Closed-walk bounds for the Γ-matrix Kitaev model on a bond-depleted triangular lattice, K = (3, 2, 1)

Spins 3/2, each with five anticommuting Hermitian matrices Γ that square to 1, sit on an infinite triangular lattice with 4/9 of its bonds removed. Its 2D cell has three sites (A1, A2, B), and A2(1,0) is A2 shifted by (1,0) cells. Each cell's five bonds form three symmetry classes:
class 1, K₁ = 3: A1–A2(1,0), A1–A2(0,1) (making chains)
class 2, K₂ = 2: A1–B, A2–B (making three-site paths)
class 3, K₃ = 1: A1–A2 (making dimers)
A site uses a different Γ for each of its bonds in H = Σ K ΓᵢΓⱼ. Bound the ground-state energy per site, e, without assuming a flux sector.

Bounds are rounded outwards (lower ones down, upper ones up), and any percentage after “over” down. Gaps come from the printed bounds.

Kitaev's mapping turns H into free Majorana fermions with conserved bond signs uᵢⱼ = −uⱼᵢ = ±1. For the best signs, e = −⟨|ε|⟩/2, averaged over the eigenvalues ε of Mᵢⱼ = iKuᵢⱼ. Row sums show |ε| ≤ 9. The moments μₙ = ⟨εⁿ⟩ count closed walks, and odd loops cancel against their reverses. Let w₁, w₂, w₃, w₄ be the mean product of iu around these loops, from −1 (π flux) to 1:
w₁: A1–A2(1,0)–A1(1,0)–A2(1,1)–A1(0,1)–A2(0,1), one hexagon a cell
w₂: A1–A2(1,0)–B(1,0)–A1(1,0)–A2(1,1)–A1(0,1)–B(0,1)–A2(0,1), one octagon a cell
w₃: A1–A2(1,0)–A1(1,−1)–A2(2,−1)–A1(2,−1)–A2(2,0)–A1(1,0)–A2(1,1)–A1(0,1)–A2(0,1), one decagon a cell
w₄: A1–A2(1,0)–A1(1,0)–A2(1,1)–A1(1,1)–A2(1,2)–A1(0,2)–A2(0,2)–A1(0,1)–A2(0,1), two decagons a cell
With ΣK² = 23 at A1 and 8 at B,
  μ₂ = 18
  μ₄ = 618
  μ₆ = 24714 + 324w₁
  μ₈ = 1058346 + 43200w₁ + 6912w₂
  μ₁₀ = 47194218 + 3799440w₁ + 864000w₂ + 43740w₃ + 9720w₄

Cauchy–Schwarz gives e ≥ −√μ₂/2 ≥ −2.1214. An even polynomial that touches t = |ε| from above at 5/2 and 13/2 uses more:
  1643525 + 386364t² − 7248t⁴ + 64t⁶ − 1516320t = (2t − 5)²(2t − 13)²(389 + 72t + 4t²) ≥ 0.
Averaging gives 1516320⟨|ε|⟩ ≤ 5700509 + 20736w₁, which is at most 5721245, at w₁ = 1. So e ≥ −1144249/606528 > −1.8866.

For a trial sector, take u = 1 along each bond as listed, but −1 on A1–B, A1–A2 and A1(0,1)–A2(0,1), repeated by (1,0) and (1,−2). Then w₁ = 1, w₂ = −1, w₃ = 1 and w₄ = 1, and this sector has μ₄ = 618 and μ₆ = 25038. Hölder's inequality gives e ≤ −√(μ₂³/μ₄)/2 ≤ −1.5359, and polynomials under |ε| of degree 8, 12, 16 and 60 give −1.6872, −1.7434, −1.7692 and −1.8115. An uncertified band sum is −1.8135.

Any even polynomial above |ε| on [0, 9] bounds e from below once every loop is given its worst flux. A linear program picks one of each degree, and Sturm's theorem checks it. The last two columns describe the uncertified optimum, and like the gap they use the loop relations.
degree | loop types | e ≥ | with loop relations | relative gap to −1.8115 | touches at t | w₁, w₂, w₃, w₄
2 | 0 | −2.1214 | −2.1214 | 17% | 4.2 | –
4 | 0 | −2.0102 | −2.0102 | 11% | 3.7, 9.0 | –
6 | 1 | −1.8860 | −1.8860 | 4.1% | 2.4, 6.5 | 1
8 | 2 | −1.8699 | −1.8699 | 3.2% | 2.2, 6.2, 9.0 | 1, −1
10 | 4 | −1.8441 | −1.8441 | 1.8% | 1.7, 5.1, 7.0 | 1, −1, 1, 1
12 | 12 | −1.8403 | −1.8391 | 1.5% | 1.6, 4.8, 6.9, 9.0 | 1, −1, 1, 1
14 | 32 | −1.8334 | −1.8279 | 0.91% | 1.4, 3.9, 6.0, 7.3 | 1, −1, 1, 1
16 | 108 | −1.8322 | −1.8260 | 0.80% | 1.3, 3.7, 5.9, 7.2, 9.0 | 1, −1, 1, 1
The 3182 loop relations at degree 16 are among the linear inequalities that follow when two loops' signs fix that of a third.

The best lower bound is the table's entry for degree 16 with loop relations, from a separate polynomial that isn't printed. So −1.8260 ≤ e ≤ −1.8115. At degree 16 with the loop relations, w₂ ≥ 0.41 would force e ≥ −1.8112, so over 29% of those octagons have π flux. The 0.0145 between the bounds is too wide for this energy argument to fix the sign of w₁, w₂ or w₃. Only w₁, w₂ and w₃ were tested in this way.